Young-diagram inequalities for an SU(4) strip with three sites, two pentagons and one hexagon per cell

For each n ∈ ℤ, the sites aₙ, bₙ and cₙ have four states (colours), P swaps two sites, and

H = Σₙ [−P(aₙ, bₙ) + 2 [P(aₙ, cₙ) + P(aₙ, bₙ₊₁) + P(bₙ, cₙ₊₁) + P(cₙ, aₙ₊₂)]].

Bound the ground-state energy per cell, e, in exact rationals.

Bounds are rounded outwards (lower ones down, upper ones up), but values after ≈ are rounded to the nearest. The gap and percentages come from the printed bounds.

Averaged over n, let x = ⟨P(aₙ, bₙ)⟩, y = ⟨P(aₙ, cₙ)⟩, z = ⟨P(aₙ, bₙ₊₁)⟩, u = ⟨P(bₙ, cₙ₊₁)⟩ and v = ⟨P(cₙ, aₙ₊₂)⟩, so that e = −x + 2y + 2z + 2u + 2v. A block here is two groups of sites, with one coupling inside each and one between them. The sum P(A) of all swaps in a group equals Σ(column − row) over the boxes of its Young diagram, which has at most four rows and is written by row lengths. The swaps across are P(A; B) = P(A ∪ B) − P(A) − P(B), and α⊗β → γ gives the diagrams of A, B and A ∪ B. A block's lowest level is a linear inequality on the means, and a linear program combines these.

Single bonds give x ≤ 1, y ≥ −1, z ≥ −1, u ≥ −1 and v ≥ −1, so e ≥ −1 − 2 − 2 − 2 − 2 = −9. Such blocks of three, four, five or six gain nothing in x, y, z, u and v alone.

Bring in the uncoupled p = ⟨P(bₙ, aₙ₊₁)⟩, which must cancel in the end:
- P(c₁, b₂, c₃, b₄; a₃) is least for [211]⊗[1] → [2111], at −5 + 2 = −3, so y + z + v + p ≥ −3.
- 2P(b₁, a₂; c₂) − P(b₁, a₂) is least for [11]⊗[1] → [111], at 2(−3 + 1) − (−1) = −3, tied with [2]⊗[1] → [21], so 2y + 2u − p ≥ −3.
Then e = −x + (2/3)(y + z + v + p) + (2/3)(2y + 2u − p) + (4/3)z + (2/3)u + (4/3)v ≥ −1 − 2 − 2 − 4/3 − 2/3 − 4/3 = −25/3 ≈ −8.3333. An optimal point is x = 1, y = −2/3, z = −1, u = −1, v = −1, p = −1/3.

Bring in the uncoupled q = ⟨P(aₙ, aₙ₊₂)⟩ and r = ⟨P(aₙ, cₙ₊₂)⟩, which must cancel in the end:
- 2P(c₁, b₂, c₃; a₁, a₃) − P(a₁, a₃) is least for [111]⊗[2] → [2111], at 2(−5 + 3 − 1) − 1 = −7, tied with [21]⊗[11] → [2111] and [21]⊗[2] → [221], so 4y + 2z + 2v + 2p − q + 2r ≥ −7.
- 2P(a₁, c₃; b₂) − P(a₁, c₃) is least for [11]⊗[1] → [111], at 2(−3 + 1) − (−1) = −3, tied with [2]⊗[1] → [21], so 2z + 2u − r ≥ −3.
- 2P(b₂, a₃; a₁) − P(b₂, a₃) is least for [11]⊗[1] → [111], at 2(−3 + 1) − (−1) = −3, tied with [2]⊗[1] → [21], so 2z − p + 2q ≥ −3.
Then e = −x + (2/7)(4y + 2z + 2v + 2p − q + 2r) + (3/7)(2y + 2u − p) + (4/7)(2z + 2u − r) + (1/7)(2z − p + 2q) + (10/7)v ≥ −1 − 2 − 9/7 − 12/7 − 3/7 − 10/7 = −55/7 ≈ −7.8571. An optimal point is x = 1, y = −13/21, z = −17/21, u = −1, v = −1, p = −5/21, q = −17/21, r = −13/21.

All two-group blocks of up to six among nine consecutive sites (ordered a₁, b₁, c₁, a₂, …), with 24 unknowns, give e ≥ −193/25 = −7.72 from 12 inequalities, a separate certificate that is not printed. The uncoupled p, q and r were picked with hindsight, by trying subsets of the means in this program's certificate.

From above, take products of antisymmetrized blocks. A swap is −1 inside one, and between blocks its mean is the chance of equal colours. Periods of 1, 2, 3 and 4 cells were searched.
- Single sites, repeated every two cells: give colour 1 to a₁, b₁, colour 2 to c₁, c₂ and colour 3 to a₂, b₂. Then x = 1, y = 0, z = 0, u = 0 and v = 0, so e ≤ −1.
- Pairs, repeated every four cells: antisymmetrize a₁c₁ in colours {1, 2}, b₁c₂ in colours {1, 2}, a₂b₃ in colours {3, 4}, b₂c₃ in colours {3, 4} and a₃b₄ in colours {3, 4}; give colour 1 to c₄ and colour 3 to a₄. Then x = 1/2, y = (−1 + 2×0 + 1/2)/4 = −1/8, z = (2×0 − 2×1)/4 = −1/2, u = (−2×1 + 2×0)/4 = −1/2 and v = 0, so e ≤ −11/4 = −2.75.
- Up to four sites, repeated every three cells: antisymmetrize b₁c₂a₄ in colours {1, 2, 3}, b₂c₃a₅ in colours {1, 3, 4} and b₃c₄a₆ in colours {1, 2, 4}. Then x = 1/3, y = 2/9, z = 2/9, u = −1 and v = −1, so e ≤ −31/9 ≈ −3.4444.

Numerically, weighted clusters of 8 sites certify e ≥ −8.327 (0.5 s for the best cluster tried), and a matrix-product state of bond dimension 32 certifies e ≤ −4.503 (20 s). The gap between the rational bounds −193/25 (from all two-group blocks) and −31/9 is 4.28, about 68% of the best upper bound's depth below the infinite-temperature energy of 1.75.

The matrix-product state has x = 0.625, y = −0.508, z = −0.335, u = −0.744, v = −0.351, p = −0.139, q = −0.002 and r = 0.101 (uncertified).